Lehmann's bounds on two ¹Σ⁺ levels of two electrons on charges 5/4 and 1 at R = 4 bohr

Two electrons move in the continuum around fixed point charges: X(1) and X(2) are a distance R apart, where R = 4. In atomic units Ĥ = h₁ + h₂ + 1/r₁₂, with h = −∇²/2 − (5/4)/r_X(1) − 1/r_X(2). Energies omit the Coulomb energy among the centres, (5/4)/4 = 0.3125. The point group is C∞v, of whose rotations about the z axis only multiples of 45° are used to sort the states. In the sector ¹Σ⁺ (totally symmetric), the levels are E₀ ≤ E₁ ≤ …, with each multiplet counted once. Enclose the lowest few together.

Energy bounds are rounded outwards (lower ones and ρ down, upper ones up), and certified gaps are rounded up. The height above E₀ and its percentage come from the printed bounds.

The states of h below −0.125 are counted by the eigenvalues above 1 of its Birman–Schwinger kernel. Expanding that in 1300 Sturmians, with a bound on the rest, shows that eigenvalue number 30 is at most 0.979, so there are only 29: 9×σ + 6×π + 3×δ + φ. Gaussian orbitals |i⟩ approximate those, and 4×σ + 2×π more allow for correlation. Bounds on their residuals prove h ≥ Σ eᵢ|i⟩⟨i| − 0.125(1 − P), where P projects on all 37. These are the main ones used below, with their radius about the centre of charge, their mean inverse distance from each kind of centre (which shows where they sit) and their e:

orbital | √⟨r²⟩ | ⟨1/r_X(1)⟩ | ⟨1/r_X(2)⟩ | e
1σ | 2.16 | 1.21 | 0.28 | −1.0388
2σ | 2.64 | 0.32 | 0.99 | −0.8053
3σ | 3.55 | 0.38 | 0.39 | −0.3764
4σ | 5.1 | 0.33 | 0.19 | −0.3592
5σ | 6.0 | 0.20 | 0.28 | −0.2983
6σ | 8.1 | 0.18 | 0.19 | −0.1923

Without repulsion a configuration has its bare energy, the sum of its e. A state with an electron outside P is only known to lie above −1.0388 − 0.125 = −1.1638, a ceiling on every bound from these orbitals. Bazley's projection restores part of the repulsion: by Cauchy–Schwarz, 1/r₁₂ is at least the operator that is (Q r₁₂ Q)⁻¹ on a set Q of configurations and 0 elsewhere, so that replacement lowers every level.

Alone in Q, a configuration is lifted by 1/⟨r₁₂⟩, which is less than its true ⟨1/r₁₂⟩, while the others stay at their bare energies. The lowest few are:

sector | configuration | bare | ⟨r₁₂⟩ | bare + 1/⟨r₁₂⟩ | ⟨1/r₁₂⟩
¹Σ⁺ | (1σ)² | −1.0388 − 1.0388 = −2.0776 | 1.866 | −1.54 | 0.749
¹Σ⁺ | 1σ 2σ | −1.0388 − 0.8053 = −1.8441 | 3.791 | −1.58 | 0.343
¹Σ⁺ | (2σ)² | −0.8053 − 0.8053 = −1.6106 | 2.326 | −1.18 | 0.613
¹Σ⁺ | 1σ 3σ | −1.0388 − 0.3764 = −1.4152 | 3.758 | −1.15 | 0.383
¹Σ⁺ | 1σ 4σ | −1.0388 − 0.3592 = −1.3980 | 4.442 | −1.17 | 0.314
¹Σ⁺ | 1σ 5σ | −1.0388 − 0.2983 = −1.3371 | 6.480 | −1.18 | 0.196
¹Σ⁺ | 1σ 6σ | −1.0388 − 0.1923 = −1.2311 | 7.908 | −1.10 | 0.177

That projection supplies a ρ ≤ Eₙ. Take the lowest n Ritz functions ψ of K correlated Gaussians, with upper bounds λ and residuals r = (Ĥ − λ)ψ. If their matrix of (Ĥ − x)(Ĥ − ρ) has k negative eigenvalues, then at least k levels lie between x and ρ, so Eₙ₋ₖ > x. That is Lehmann's bound. Even with half its kinetic energy, h is certified to stay above −1.96. So with T the electrons' kinetic energy and any s > 0, Ĥ + c ≥ (T + s)/2 for c = 3.92 + s/2. Dividing the product by Ĥ + c gives a weighted bound, in which (ρ + c)μ takes the place of ‖r‖² when x is near λ, for a certified μ ≥ 2⟨r|(T + s)⁻¹|r⟩. For comparison, "one by one" estimates the gap from applying that to single functions from the top down, each taking as its ρ the better of the result for the level above and Bazley's bound on it.

¹Σ⁺ has 13·14/2 (σ⊗σ) + 8·9/2 (π⊗π) + 3·4/2 (δ⊗δ) + 1·2/2 (φ⊗φ) = 134 configurations. With Q made from the lowest orbitals:

orbitals | size of Q | E₀ ≥ | E₁ ≥ | E₂ ≥
1 | 1 | −1.8441 | −1.6106 | −1.5416
2 | 3 | −1.6276 | −1.4592 | −1.4152
4 | 4 | −1.6267 | −1.4586 | −1.4152
5 | 7 | −1.6254 | −1.4555 | −1.3980
7 | 16 | −1.6220 | −1.4516 | −1.2311
13 | 22 | −1.6216 | −1.4503 | −1.2311
18 | 47 | −1.6206 | −1.4485 | −1.2006
29 | 73 | −1.6204 | −1.4473 | −1.1994
33 | 101 | −1.6164 | −1.4376 | −1.1985
37 | 134 | −1.6142 | −1.4237 | −1.1978

Take n = 2, ρ = −1.198, s = 1 and c = 4.42. In brackets is each Ritz value's gap to its weighted lower bound, with both rounded outwards:

K | λ₀ | λ₁ | seconds
8 | −1.593 (0.373) | −1.374 (0.447) | 0.1
16 | −1.6049 (0.0863) | −1.391 (0.139) | 0.2
32 | −1.6089 (0.0130) | −1.395 (0.027) | 0.5
64 | −1.6095 (0.0016) | −1.3961 (0.0031) | 1.3
128 | −1.60965 (0.00013) | −1.39621 (0.00033) | 4.3
256 | −1.609664 (0.000013) | −1.396226 (0.000040) | 18

At K = 256, the certified gaps compare with the estimates from the matrix's diagonal alone:

level | ‖r‖²/(ρ − λ) | unweighted gap | μ(ρ + c)/(ρ − λ) | weighted gap | one by one
E₀ | 0.0158/0.411664 ≈ 0.038 | 0.039 | 1.65×10⁻⁶·3.222/0.411664 ≈ 1.3×10⁻⁵ | 0.000013 | 2.3×10⁻⁵
E₁ | 0.0149/0.198226 ≈ 0.075 | 0.075 | 2.41×10⁻⁶·3.222/0.198226 ≈ 3.9×10⁻⁵ | 0.000040 | 3.9×10⁻⁵

level | leading configurations (uncertified) | best enclosure | height above E₀
E₀ | 1σ 2σ 70%, (1σ)² 25% | [−1.609677, −1.609664] | —
E₁ | (1σ)² 58%, 1σ 2σ 21% | [−1.396266, −1.396226] | [0.213398, 0.213451] (±0.012%)